Ground-state bootstrap of an anharmonic well in a magnetic field

A spinless particle of unit mass and charge moves in ℝ², with ħ = 1, in a uniform field B = 0.5 across the plane. H = ½(p − A)² + V, with A = ½B(−y, x) and
  V = (x² + y²) + (x² + y²)² + 0.5(x² + y²)³ − 0.5(x³ − 3xy²) + 3x.
Bound the ground energy E₀ on both sides.

Bounds, including those on V and trial energies, are rounded outwards (lower ones down, upper ones up). Widths and growth factors come from the printed numbers, and keep two significant digits.

Expanded,
  H = 0.5p_x² + 0.5p_y² − 0.25xp_y + 0.25yp_x + 0.5x⁶ + 1.5x⁴y² + 1.5x²y⁴ + 0.5y⁶ + x⁴ + 2x²y² + y⁴ − 0.5x³ + 1.5xy² + 1.03125x² + 1.03125y² + 3x.
Means are averaged over the symmetry y → −y with complex conjugation. The equations of motion are
  i[H, x] = p_x + 0.25y
  i[H, y] = p_y − 0.25x
  i[H, p_x] = 0.25p_y − 3x⁵ − 6x³y² − 3xy⁴ − 4x³ − 4xy² + 1.5x² − 1.5y² − 2.0625x − 3
  i[H, p_y] = −0.25p_x − 3x⁴y − 6x²y³ − 3y⁵ − 4x²y − 4y³ − 3xy − 2.0625y
and stationarity gives
  O = y: ⟨p_y⟩ − 0.25⟨x⟩ = 0
  O = p_x: (4⟨p_y⟩ − 48⟨x⁵⟩ − 96⟨x³y²⟩ − 48⟨xy⁴⟩ − 64⟨x³⟩ − 64⟨xy²⟩ + 24⟨x²⟩ − 24⟨y²⟩ − 33⟨x⟩ − 48)/16 = 0
  O = xy: ⟨xp_y⟩ + ⟨yp_x⟩ − 0.25⟨x²⟩ + 0.25⟨y²⟩ = 0
  O = xp_x: (16⟨p_x²⟩ + 4⟨xp_y⟩ + 4⟨yp_x⟩ − 48⟨x⁶⟩ − 96⟨x⁴y²⟩ − 48⟨x²y⁴⟩ − 64⟨x⁴⟩ − 64⟨x²y²⟩ + 24⟨x³⟩ − 24⟨xy²⟩ − 33⟨x²⟩ − 48⟨x⟩)/16 = 0
  O = yp_y: (16⟨p_y²⟩ − 4⟨xp_y⟩ − 4⟨yp_x⟩ − 48⟨x⁴y²⟩ − 96⟨x²y⁴⟩ − 48⟨y⁶⟩ − 64⟨x²y²⟩ − 64⟨y⁴⟩ − 48⟨xy²⟩ − 33⟨y²⟩)/16 = 0
No operator lowers the ground energy, so ⟨O†[H, O]⟩ ≥ 0:
  O = x − iy: −⟨xp_y⟩ + ⟨yp_x⟩ + 0.25⟨x²⟩ + 0.25⟨y²⟩ + 1 ≥ 0
  O = p_x + ip_y: (−4⟨p_x²⟩ − 4⟨p_y²⟩ + 48⟨x⁵p_y⟩ − 48⟨x⁴yp_x⟩ + 96⟨x³y²p_y⟩ − 96⟨x²y³p_x⟩ + 48⟨xy⁴p_y⟩ − 48⟨y⁵p_x⟩ + 64⟨x³p_y⟩ − 64⟨x²yp_x⟩ + 64⟨xy²p_y⟩ − 64⟨y³p_x⟩ − 24⟨x²p_y⟩ − 48⟨xyp_x⟩ + 24⟨y²p_y⟩ + 33⟨xp_y⟩ − 33⟨yp_x⟩ + 48⟨p_y⟩ + 144⟨x⁴⟩ + 288⟨x²y²⟩ + 144⟨y⁴⟩ + 128⟨x²⟩ + 128⟨y²⟩ + 33)/16 ≥ 0
  O = p_x − ip_y: (4⟨p_x²⟩ + 4⟨p_y²⟩ − 48⟨x⁵p_y⟩ + 48⟨x⁴yp_x⟩ − 96⟨x³y²p_y⟩ + 96⟨x²y³p_x⟩ − 48⟨xy⁴p_y⟩ + 48⟨y⁵p_x⟩ − 64⟨x³p_y⟩ + 64⟨x²yp_x⟩ − 64⟨xy²p_y⟩ + 64⟨y³p_x⟩ + 24⟨x²p_y⟩ + 48⟨xyp_x⟩ − 24⟨y²p_y⟩ − 33⟨xp_y⟩ + 33⟨yp_x⟩ − 48⟨p_y⟩ + 144⟨x⁴⟩ + 288⟨x²y²⟩ + 144⟨y⁴⟩ + 128⟨x²⟩ + 128⟨y²⟩ + 33)/16 ≥ 0
  O = p_x − ix: (−32⟨p_x²⟩ + 8⟨xp_y⟩ − 8⟨yp_x⟩ − 96⟨x⁶⟩ − 192⟨x⁴y²⟩ − 96⟨x²y⁴⟩ + 112⟨x⁴⟩ + 160⟨x²y²⟩ + 48⟨y⁴⟩ + 48⟨x³⟩ − 48⟨xy²⟩ + 126⟨x²⟩ + 64⟨y²⟩ − 144⟨x⟩ + 49)/32 ≥ 0
  O = p_y − iy: (−32⟨p_y²⟩ + 8⟨xp_y⟩ − 8⟨yp_x⟩ − 96⟨x⁴y²⟩ − 192⟨x²y⁴⟩ − 96⟨y⁶⟩ + 48⟨x⁴⟩ + 160⟨x²y²⟩ + 112⟨y⁴⟩ − 96⟨xy²⟩ + 64⟨x²⟩ + 126⟨y²⟩ + 48⟨x⟩ + 49)/32 ≥ 0
Products of x and p are Weyl-ordered.

The lowest Landau level and V ≥ −1.181, which a sum of squares proves, give E₀ ≥ −0.931.

By themselves, squares O†O with O above weight 3 add nothing, since their leading terms can't cancel. They count in the rows that impose both ⟨O†O⟩ ≥ 0 and ⟨O†[H, O]⟩ ≥ 0. The weights are 1 for x and y and 3 for each momentum. The table has the least and greatest ⟨H⟩ that the constraints allow, for all O up to a weight, from exactly checked semidefinite duals. The width between them is relative to E₀ − min V ≈ 2.69.

constraints | free moments | lower | upper | width | seconds
squares only | 27 | 1.484 | none | — | 0.02
both, weight 3 | 27 | 1.484 | 1.84 | 0.13 | 0.06
both, weight 4 | 48 | 1.5087 | 1.5159 | 0.0027 | 0.2
both, weight 5 | 76 | 1.514247 | 1.51441 | 6.1×10⁻⁵ | 0.8
both, weight 6 | 106 | 1.5142913 | 1.5142948 | 1.3×10⁻⁶ | 4

A trial state with 46 oscillator states a mode gives E₀ ≤ 1.5142928. With constraints left out at weight 4, each bound's distance from the opposite end of the best interval, [1.5142913, 1.5142928], grows by the factor in brackets:

restriction | lower | upper
momenta appear in no product | 1.497 (×3.1) | 1.78 (×170)
no O above weight 3 mixes variables | 1.496 (×3.3) | 1.612 (×61)
⟨O†[H, O]⟩ ≥ 0 only to weight 3, stationarity kept | 1.5044 (×1.8) | 1.5190 (×2.9)
⟨O†O⟩ only to weight 3 | 1.484 (×5.4) | 1.73 (×130)

With ⟨H⟩ at most the trial state's energy, the constraints bound other means, beside uncertified values.

mean of | certified at weight 4 | an optimum with squares only
L = xp_y − yp_x | [0.0357, 0.0389] | 0.038
x² + y² | [0.4915, 0.4949] | 0.49
x | [−0.3819, −0.3796] | −0.38
x² − y² | [0.1083, 0.1117] | 0.11
(x² + y²)² | [0.4174, 0.4255] | 0.45

The trial states (x + iy)ᵐ exp(−(x² + y²)/4v) have energies
  m = 0: 0.25/v + 2.0625v + 8v² + 24v³ ≤ 2.160 at v = 0.18
  m = 1: 0.5/v − 0.25 + 4.125v + 24v² + 96v³ ≤ 4.543 at v = 0.16
At B = 0, weight 4 and a trial state put the ground energy in [1.4977, 1.5036], so the diamagnetic shift is in [0.01069, 0.01660]. In other fields, at weight 4:

B | E₀ | ⟨xp_y − yp_x⟩
0.25 | [1.5005, 1.5078] | [0.0170, 0.0202]
0.75 | [1.5222, 1.5293] | [0.0545, 0.0577]
1 | [1.5411, 1.5480] | [0.0736, 0.0769]